Proving the ground-state spin of a tetrahedron of two-orbital ions with five electrons as the hopping varies

The cluster has eight orbitals and five electrons, with model parameters in eV:
- ions A, B, C and D: orbitals a and b at ε = 0; U = 4, J = 0.8
Each atom has Σ εᵢnᵢ + U Σ nᵢ↑nᵢ↓, plus Kanamori's (U − 5J/2)nᵢnⱼ − 2J Sᵢ·Sⱼ + J(c†ᵢ↑c†ᵢ↓cⱼ↓cⱼ↑ + h.c.) for each pair of its orbitals. The hopping −t Σσ (c†ᵢσ cⱼσ + h.c.) has t = 0.6 for A(a)–B(a), B(a)–C(a), C(a)–D(a), A(a)–D(a), A(a)–C(a) and B(a)–D(a); t = 0.3 for A(b)–B(b), B(b)–C(b), C(b)–D(b), A(b)–D(b), A(b)–C(b) and B(b)–D(b).

Let H(λ) be this Hamiltonian with every hopping multiplied by λ. E(S) is the finite model's lowest energy with five electrons and total spin S. Which spin is lowest at each point of 0.2 ≤ λ ≤ 0.6?

Lower bounds are rounded down, intervals where the spin is proved are rounded inwards, and those that contain a crossing outwards. Percentages come from the printed intervals.

Values on a grid prove nothing in between, but each E is a minimum of functions linear in λ, and so is concave. It therefore lies above the chord through any two lower bounds, between their points, and below the straight line ⟨H(λ)⟩ of any one trial state, whose slope is that state's hopping energy per unit λ. The lower bounds below come from verified Cholesky factorizations (the numbers of multiplets are 1008 for S = 1/2 and 56 for S = 5/2; 1.3 s in all), and the lines from the lowest state at each point, rounded upwards.

λ | E(1/2) ≥ | line above E(1/2) | E(5/2) ≥ | line above E(5/2) | other spins ≥
0.2 | 1.2960 | 1.7096 − 2.0674λ | 1.2399 | 1.6001 − 1.7999λ | 1.2796
0.3 | 1.0652 | 1.8251 − 2.5328λ | 1.0599 | 1.6001 − 1.7999λ | 1.0971
0.305 | 1.0525 | 1.8315 − 2.5536λ | 1.0509 | 1.6001 − 1.7999λ | 1.0865
0.307 | 1.0474 | 1.834 − 2.5619λ | 1.0473 | 1.6001 − 1.7999λ | 1.0822
0.6 | 0.1539 | 2.217 − 3.4384λ | 0.5199 | 1.6001 − 1.7999λ | 0.3539

The points were chosen one at a time, each near the middle of a long stretch that was still open. Using every interval's chords and the lines from its two ends, they decide this much:

point added | proved | share of the range left open
0.2 and 0.6 | S = 5/2 on (0.2, 0.252); S = 1/2 on (0.423, 0.6) | 43%
0.3 | S = 5/2 on (0.2, 0.304); S = 1/2 on (0.3074, 0.6) | 0.85%
0.305 | S = 5/2 on (0.2, 0.306); S = 1/2 on (0.3074, 0.6) | 0.35%
0.307 | S = 5/2 on (0.2, 0.3068); S = 1/2 on (0.3073, 0.6) | 0.13%

The sextet and the doublet cross somewhere in 0.3068 ≤ λ ≤ 0.3073. At λ = 0.307 their lines' slopes are −1.7999 and −2.5619, so raising λ favours the doublet.